Rydberg blockade on an 11-site fragment of the face-centred cubic lattice, at detuning Δ = 1.5

Among 11 atoms, the blockaded pairs are 1–4, 1–5, 2–3, 2–4, 2–6, 2–7, 4–5, 4–7, 6–7, 6–8, 6–9, 7–9, 9–10, 9–11, 10–11. No such pair may be doubly excited. In units of half the Rabi frequency, H = −Σ σˣᵢ − Δk on the allowed configurations, where k counts excited atoms and Δ = 1.5. Bound the lowest energy E₀.

Bounds, including those on Hψ/ψ, ⟨k⟩ and the cliques' levels, are rounded outwards (lower ones down, upper ones up). Widths come from the printed bounds.

Keeping the blockade only inside the cliques {1,4,5}, {2,6,7}, {3}, {8}, {9,10,11} enlarges the space, which can only lower the energy. Each clique is then a superatom whose drive grows as √size, with lowest level −(1.5 + √(2.25 + 4×3))/2 > −2.638 and −(1.5 + √(2.25 + 4×1))/2 = −2, so E₀ ≥ −3×2.638 − 2×2 = −11.914.

Off-diagonal elements are ≤ 0, so E₀ ≥ min Hψ/ψ for any ψ > 0 (Barta). The N(k) configurations with k excitations leave at most F(k) atoms free to be excited. Take ψ = 1.05ᵏ. Then Hψ/ψ (last column) is lowest for an excited set that leaves the most free:
k | N | such a set | its free atoms | F | −k/1.05 − 1.5k − 1.05F ≥
0 | 1 | {} | {1…11} | 11 | −11.55
1 | 11 | {3} | {1,4…11} | 9 | −11.91
2 | 40 | {3,8} | {1,4,5,7,9,10,11} | 7 | −12.26
3 | 59 | {1,3,8} | {7,9,10,11} | 4 | −11.56
4 | 33 | {1,3,7,8} | {10,11} | 2 | −11.91
5 | 4 | {1,3,7,8,10} | {} | 0 | −12.27
So this ψ gives E₀ ≥ −12.27. From above, ψ = 1.3ᵏ weights the rows by N×1.69ᵏ ≈ 1, 18.6, 114, 285, 269, 55.1. The unrounded weights give ⟨k⟩ ≥ 3.302, so E₀ ≤ −(1.5 + 2/1.3)⟨k⟩ ≤ −10.03.

Now let ψ be any function of k. Barta gives E₀ ≥ −11.91 if every ratio r(k) = ψ(k+1)/ψ(k) has F(k)r(k) ≤ 11.91 − 1.5k − k/r(k−1). Rounding each down:
  r(0) = 11.91/11 → 1.082
  r(1) = (11.91 − 1.5 − 1/1.082)/9 → 1.053
  r(2) = (11.91 − 3 − 2/1.053)/7 → 1.001
  r(3) = (11.91 − 4.5 − 3/1.001)/4 → 1.103
  r(4) = (11.91 − 6 − 4/1.103)/2 → 1.141
and finally 11.91 − 7.5 − 5/1.141 ≈ 0.028 ≥ 0. This is a tridiagonal eigenproblem with squared off-diagonals (k+1)F(k) = 11, 18, 21, 16, 10. Rayleigh's upper bound replaces F(k) by its mean (k+1)N(k+1)/N(k), giving 11, 2²×40/11 ≈ 14.5, 3²×59/40 ≈ 13.3, 4²×33/59 ≈ 8.95, 5²×4/33 ≈ 3.03.

Or each excited atom brings its own factor:
atoms | neighbours | factor | true occupation ≈
3, 8 | 3: {2} | 1.59 | 0.78
1, 5, 10, 11 | 1: {4,5} | 1.11 | 0.36
2, 6 | 2: {3,4,6,7} | 0.54 | 0.01
4, 9 | 4: {1,2,5,7} | 0.54 | 0.01
7 | 7: {2,4,6,9} | 1.47 | 0.71
Of the 148 configurations, none is worse than the first of these three:
  none excited, all free: −4×1.11 − 4×0.54 − 2×1.59 − 1.47 ≥ −11.250
  {3} excited, {1,4…11} free: −1.5 − 1/1.59 − 4×1.11 − 3×0.54 − 1.47 − 1.59 ≥ −11.249
  {3,8} excited, {1,4,5,7,9,10,11} free: −3 − 2/1.59 − 4×1.11 − 2×0.54 − 1.47 ≥ −11.248
So E₀ ≥ −11.250, against −12.27 with one factor.

Barta's and Rayleigh's bounds, each optimized separately, with parameters counted after symmetry and widths relative to the 3.291 that driving provably gains below −7.5:
  ψ(k), from the two tridiagonal eigenvalues (5 parameters): [−11.9033, −10.1065], 55%
  a factor per excited atom (5 parameters): [−11.2417, −10.7854], 14%
  × a function of k (9 parameters): [−10.9293, −10.7871], 4.3%
  × a factor per free atom (12 parameters): [−10.8125, −10.7908], 0.66%
  × second-neighbour pair factors (17 parameters): [−10.8057, −10.7908], 0.45%
  eigenvector (all 148 configurations): [−10.7911, −10.7910]

Eigenvectors also give E₀ ≥ −9.8866 at Δ = 1.25 and −11.7484 at 1.75. By concavity in Δ, the ground state's ⟨k⟩ lies between 4(10.791 − 9.8866) = 3.6176 and 4(11.7484 − 10.791) = 3.8296.